Hexadecapole sum rules for the m = 1 state of planar hydrogen, and the bounds that they give

In atomic units and the continuum, H = −½∇² − 1/r in the plane, and ψ is its nodeless state with m = 1, of energy E = −2/9. The operator W = (x + iy)⁴ raises its angular momentum by 4. Let w be the weights of the normalized Wψ on the levels of H, continuum included, and ω their energies above E, in units of 2|E|. From the sums t_k = Σw/ωᵏ, bound J = Σwω/(ω² + ν²), this channel's part of the response at the imaginary frequency iν with ν = 1/3; and the weight C in the continuum. Bounds are rounded outwards. Widths are taken from the printed bounds; other table entries, intermediate steps and diagnostics use unrounded values.

With s = 2r/3, the reduced radial function of Wψ is g = s^(11/2) e⁻ˢ, with the moments ⟨s⁻²⟩ = 2/55, ⟨s⁻¹⟩ = 2/11, ⟨s⟩ = 6, ⟨s²⟩ = 39 and ⟨s³⟩ = 273. In its channel, K = (H − E)/(2|E|) acts as K sʲg = [(j + 4)sʲ⁻¹ − ½j(j + 10)sʲ⁻²]g. Its lowest levels are ω₁ = ½(1 − (3/11)²) = 56/121 and ω₂ = ½(1 − (3/13)²) = 80/169, and the continuum starts at ½. Since Kg = 4g/s, t₋₁ = 8/11 and t₋₂ = 32/55.

Inverse powers stay polynomial (Dalgarno–Lewis). Matching from the top power down gives K⁻¹g = (11/40 + s/5)g, K⁻²g = (297/1600 + 27s/200 + s²/30)g and K⁻³g = (79013/448000 + 7183s/56000 + 319s²/8400 + s³/210)g. So t₁ = 11/40 + 6/5 = 59/40, t₂ = ‖K⁻¹g‖²/‖g‖² = 121/1600 + 33/50 + 39/25 = 3673/1600, and likewise t₃ = 238531/64000, t₄ = 16027057/2560000 and t₅ = 7751672653/716800000. All sums to t₁₈ take 30 ms in exact arithmetic. They are moments in u = 1/ω, which lies between 0 and 121/56. Gauss's rule with k free nodes matches 2k moments, and Radau's, with one more node fixed, matches 2k + 1. If a function's next derivative keeps one sign, so does the error of either.

J is the integral of v/(1 + v/9) over v = u², with weights wω whose moments are t₋₁, t₁, t₃, …; these rules are its Padé approximants. The mean is t₁/t₋₁ = 649/320, and the function is concave, so J ≤ (59/40)/(1 + 649/2880) = 4248/3529 ≈ 1.204. The odd derivatives are positive, so a node at v = 0 gives a lower bound, with no use of the gap. The other node is t₃/t₁ = 238531/94400, so J ≥ (59/40)/(1 + 238531/849600) = 1253160/1088131 ≈ 1.15.
k | last sum used | Radau | Gauss | width/J
1 | t₃ | 1.151 | 1.204 | 4.6%
2 | t₇ | 1.15988 | 1.16041 | 0.046%
3 | t₁₁ | 1.1599580 | 1.1599638 | 0.00050%
4 | t₁₅ | 1.159958862 | 1.159958925 | 5.4×10⁻⁶%
The closed-form spectrum gives J = 1.15996 to six digits (uncertified).

The continuum is u ≤ 2. Under the weights w, u has mean 59/40 and variance 3673/1600 − (59/40)² = 3/25. By Cantelli, C ≥ (21/40)²/(3/25 + (21/40)²) = 147/211 ≈ 0.6966. With k = 2, the rule that has a node at 2 puts the rounded weights 0.1991 at 0.8898, 0.6151 at 1.506 and 0.1858 at 2.000. Its weight below 2, without and with that node, encloses C (Chebyshev–Markov–Stieltjes). The width is that node's weight.
k | last sum used | lower | upper | width/C
1 | t₂ | 0.69 | 1.00 | 33%
2 | t₄ | 0.81 | 1.00 | 20%
3 | t₆ | 0.83 | 1.00 | 18%
4 | t₈ | 0.83 | 1.00 | 18%
5 | t₁₀ | 0.855 | 0.998 | 15%
6 | t₁₂ | 0.879 | 0.988 | 12%
The closed-form spectrum gives C = 0.946937 to six digits (uncertified).